Bounds along a uniform stretch of OC¹²⁺

Two electrons move in the continuum around fixed nuclei: O and C are a distance R apart. In atomic units Ĥ = h₁ + h₂ + 1/r₁₂ + 48/R, with h = −∇²/2 − 8/r_O − 6/r_C, and the last term of Ĥ is the Coulomb energy among the centres. The point group is C∞v, of whose rotations about the z axis only multiples of 45° are used to sort the states. Enclose the lowest singlet and triplet at R = 0.3, 0.5 and 1, and the two-electron levels between those sizes.

Bounds are rounded outwards (lower ones down, upper ones up), with a²L rounded down and the tangents' coefficients up. Gaps come from the printed numbers.

Certified lower bounds on the lowest few levels of h are:

R | 1σ | 2σ | 3σ | 1π
0.3 | −54.274 | −32.363 | −17.653 | −20.867
0.5 | −44.639 | −32.195 | −15.231 | −18.172
1 | −38.048 | −26.149 | −15.247 | −13.969

The electrons' repulsion is positive, so filling those levels gives a lower bound, called bare. Bazley's bound restores part of the repulsion, by the Cauchy–Schwarz inequality 1/r₁₂ ≥ (Q r₁₂ Q)⁻¹ on a set Q of orbital pairs. Correlated Gaussians give the upper bound. If that lies below Bazley's bound ρ on the next level of the same symmetry (or a later one, if several are treated together), their residual, weighted by the inverse kinetic energy, gives a third lower bound (Temple and Lehmann). The lowest singlet has no node and so is totally symmetric, while for other spins the lower bounds are taken over every symmetry and Gaussians are tried in the likeliest. The leading configurations' weights are uncertified. These first tables omit the Coulomb energy among the centres, and give in brackets the gap to the upper bound as a share of the trial function's mean electron repulsion W.

R | lowest singlet found | W | bare | Bazley | ρ | best enclosure
0.3 | ¹Σ⁺ (1σ)² over 99% | 4.596 | −108.548 | −104.199 (8.2%) | −82.64 | [−103.8235383, −103.8234696] (0.0015%)
0.5 | ¹Σ⁺ (1σ)² 98% | 4.246 | −89.278 | −85.238 (9.9%) | −74.06 | [−84.8157885, −84.8156957] (0.0022%)
1 | ¹Σ⁺ (1σ)² over 99% | 4.671 | −76.096 | −71.766 (12%) | −63.15 | [−71.214604, −71.214498] (0.0023%)

R | lowest triplet found | W | bare | Bazley | ρ | best enclosure
0.3 | ³Σ⁺ 1σ 2σ over 99% | 2.699 | −86.637 | −83.969 (2.3%) | −70.13 | [−83.908173, −83.907926] (0.0092%)
0.5 | ³Σ⁺ 1σ 2σ over 99% | 2.012 | −76.834 | −74.834 (1.9%) | −58.25 | [−74.7963743, −74.7962840] (0.0045%)
1 | ³Σ⁺ 1σ 2σ over 99% | 1.035 | −64.197 | −63.160 (5.8%) | −51.63 | [−63.1001246, −63.1000424] (0.0079%)

R | triplet − singlet with Bazley's bounds | with the best
0.3 | [19.8544696, 20.291074] | [19.9152966, 19.9156123]
0.5 | [9.9816957, 10.4417160] | [10.0193214, 10.0195045]
1 | [8.054498, 8.6659576] | [8.1143734, 8.1145616]

Scaling lengths by R turns R²Ĥ into a kinetic energy plus R times a fixed potential, so for the total energy R²E is concave. At each size a, adding the centres' unrounded energy gives totals L ≤ E ≤ U. Chords of a²L bound R²E from below, and the trial function, of kinetic energy T, gives the tangent a²T + a(U − T)R from above. U is raised by 0.0001, which covers the rounding of T for R ≥ a/2.

a | singlet [L, U] | T | a²L | tangent | halfway to the next size
0.3 | [56.1764, 56.1767] | 60.8043 | 5.0558 | 5.4724 − 1.3882R | E(0.4) ∈ [24.5, 30.8]
0.5 | [11.1842, 11.1845] | 55.0296 | 2.7960 | 13.7574 − 21.9225R | E(0.75) ∈ [−19, −4]
1 | [−23.2147, −23.2143] | 58.9375 | −23.2147 | 58.9375 − 82.1518R | —

a | triplet [L, U] | T | a²L | tangent | halfway to the next size
0.3 | [76.0918, 76.0922] | 67.3035 | 6.8482 | 6.0574 + 2.6367R | E(0.4) ∈ [37.9, 44.1]
0.5 | [21.2036, 21.2039] | 56.0348 | 5.3009 | 14.0087 − 17.4154R | E(0.75) ∈ [−9, 2]
1 | [−15.1002, −15.0999] | 49.8217 | −15.1002 | 49.8217 − 64.9216R | —